A sum of squares for three coupled anharmonic coordinates

(a) A particle in three dimensions has H = −∇² + V with V = x⁴ + x²y² + 4x²z² + 4y⁴ − 2yz + 4z² (ħ²/2m = 1). E₀ is its lowest energy. Enclose E₀ between a sum of squares and a Gaussian.
(b) As in (a), with V = 2x⁴ + x²y² + 4x²z² + 4y⁴ − 2yz + 4z².
(c) As in (a), with V = 4x⁴ + x²y² + 4x²z² + 4y⁴ − 2yz + 4z².

Bounds are rounded outwards (lower ones down, upper ones up). Gaps and percentages come from the rounded numbers as printed.

(a) For any real vector field W, H = ΣAᵢ†Aᵢ + U with Aᵢ = ∂ᵢ + Wᵢ and U = V + div W − |W|². So E₀ ≥ min U.

W = (3x/2, 3y/2, 3z/2) has div W = 9/2 and |W|² = 9x²/4 + 9y²/4 + 9z²/4, so
  U = x⁴ + x²y² + 4x²z² + 4y⁴ − 9x²/4 − 9y²/4 − 2yz + 7z²/4 + 9/2
    = (x² + y²/2 − 9/8)² + (15/4)(y² − 19/84)² + 4x²z² + (4/7)(y − 7z/4)² + 1789/588
and E₀ ≥ 1789/588 > 3.04.

W = (5x/4, 7y/4, 7z/4) has div W = 19/4 and |W|² = 25x²/16 + 49y²/16 + 49z²/16, so
  U = x⁴ + x²y² + 4x²z² + 4y⁴ − 25x²/16 − 49y²/16 − 2yz + 15z²/16 + 19/4
    = (x² + y²/2 − 25/32)² + (15/4)(y² − 113/240)² + 4x²z² + (5/4)(y − 4z/5)² + 11z²/80 + 397/120
and E₀ ≥ 397/120 > 3.30.

W = (13x/12, 5y/3 − z/4, 23z/12 − y/4) has div W = 14/3 and |W|² = 169x²/144 + 409y²/144 − 43yz/24 + 269z²/72, so
  U = x⁴ + x²y² + 4x²z² + 4y⁴ − 169x²/144 − 409y²/144 − 5yz/24 + 19z²/72 + 14/3
    = (x² + y²/2 − 169/288)² + (15/4)(y² − 149/432)² + 4x²z² + (1/3)(y − 5z/16)² + 533z²/2304 + 60283/15552
and E₀ ≥ 60283/15552 > 3.87.

Upper bound. Let ψ² be Gaussian with covariance C = [[α, 0, 0], [0, β, κ], [0, κ, δ]] and mean 0, so that its kinetic energy is tr C⁻¹/4. Here ⟨V⟩ = 3α² + αβ + 4αδ + 12β² − 2κ + 4δ. With α = 3/10, β = 1/5, δ = 1/5 and κ = 1/50, E₀ ≤ (5/6 + 125/99 + 125/99) + (27/100 + 3/50 + 6/25 + 12/25 − 1/25 + 4/5) = 51169/9900 < 5.17.

So 3.87 ≤ E₀ ≤ 5.17, a gap of 26% of the zero-point energy (5.09). Numerically (uncertified) E₀ ≈ 5.088. On the same scale the lower bounds 3.04, 3.30 and 3.87 miss it by 40%, 35% and 24%, and the upper by 1.6%.

(b) W = (3x/2, 3y/2, 3z/2) has div W = 9/2 and |W|² = 9x²/4 + 9y²/4 + 9z²/4, so
  U = 2x⁴ + x²y² + 4x²z² + 4y⁴ − 9x²/4 − 9y²/4 − 2yz + 7z²/4 + 9/2
    = 2(x² + y²/4 − 9/16)² + (31/8)(y² − 43/124)² + 4x²z² + (y − z)² + 3z²/4 + 1687/496
and E₀ ≥ 1687/496 > 3.40.

W = (3x/2, 3y/2, 7z/4) has div W = 19/4 and |W|² = 9x²/4 + 9y²/4 + 49z²/16, so
  U = 2x⁴ + x²y² + 4x²z² + 4y⁴ − 9x²/4 − 9y²/4 − 2yz + 15z²/16 + 19/4
    = 2(x² + y²/4 − 9/16)² + (31/8)(y² − 47/124)² + 4x²z² + (5/4)(y − 4z/5)² + 11z²/80 + 883/248
and E₀ ≥ 883/248 > 3.56.

W = (7x/5, 17y/10 − z/5, 19z/10 − y/5) has div W = 5 and |W|² = 49x²/25 + 293y²/100 − 36yz/25 + 73z²/20, so
  U = 2x⁴ + x²y² + 4x²z² + 4y⁴ − 49x²/25 − 293y²/100 − 14yz/25 + 7z²/20 + 5
    = 2(x² + y²/4 − 49/100)² + (31/8)(y² − 269/775)² + 4x²z² + (1/4)(y − 28z/25)² + 91z²/2500 + 78526/19375
and E₀ ≥ 78526/19375 > 4.05.

Upper bound. Here ⟨V⟩ = 6α² + αβ + 4αδ + 12β² − 2κ + 4δ. With α = 1/4, β = 1/4, δ = 1/4 and κ = 1/40, E₀ ≤ (1 + 100/99 + 100/99) + (3/8 + 1/16 + 1/4 + 3/4 − 1/20 + 1) = 42829/7920 < 5.41.

So 4.05 ≤ E₀ ≤ 5.41, a gap of 26% of the zero-point energy (5.30). Numerically (uncertified) E₀ ≈ 5.301. On the same scale the lower bounds 3.40, 3.56 and 4.05 miss it by 36%, 33% and 24%, and the upper by 2.1%.

(c) W = (5x/3, 5y/3, 5z/3) has div W = 5 and |W|² = 25x²/9 + 25y²/9 + 25z²/9, so
  U = 4x⁴ + x²y² + 4x²z² + 4y⁴ − 25x²/9 − 25y²/9 − 2yz + 11z²/9 + 5
    = 4(x² + y²/8 − 25/72)² + (63/16)(y² − 247/567)² + 4x²z² + (y − z)² + 2z²/9 + 19241/5103
and E₀ ≥ 19241/5103 > 3.77.

W = (7x/4, 3y/2, 7z/4) has div W = 5 and |W|² = 49x²/16 + 9y²/4 + 49z²/16, so
  U = 4x⁴ + x²y² + 4x²z² + 4y⁴ − 49x²/16 − 9y²/4 − 2yz + 15z²/16 + 5
    = 4(x² + y²/8 − 49/128)² + (63/16)(y² − 19/48)² + 4x²z² + (5/4)(y − 4z/5)² + 11z²/80 + 243/64
and E₀ ≥ 243/64 > 3.79.

W = (7x/4, 13y/8 − z/4, 15z/8 − y/4) has div W = 21/4 and |W|² = 49x²/16 + 173y²/64 − 7yz/4 + 229z²/64, so
  U = 4x⁴ + x²y² + 4x²z² + 4y⁴ − 49x²/16 − 173y²/64 − yz/4 + 27z²/64 + 21/4
    = 4(x² + y²/8 − 49/128)² + (63/16)(y² − 47/144)² + 4x²z² + (1/4)(y − z/2)² + 23z²/64 + 9779/2304
and E₀ ≥ 9779/2304 > 4.24.

Upper bound. Here ⟨V⟩ = 12α² + αβ + 4αδ + 12β² − 2κ + 4δ. With α = 1/5, β = 1/5, δ = 1/5 and κ = 0, E₀ ≤ (5/4 + 5/4 + 5/4) + (12/25 + 1/25 + 4/25 + 12/25 + 4/5) = 571/100 = 5.71.

So 4.24 ≤ E₀ ≤ 5.71, a gap of 26% of the zero-point energy (5.60). Numerically (uncertified) E₀ ≈ 5.594. On the same scale the lower bounds 3.77, 3.79 and 4.24 miss it by 33%, 32% and 24%, and the upper by 2.1%.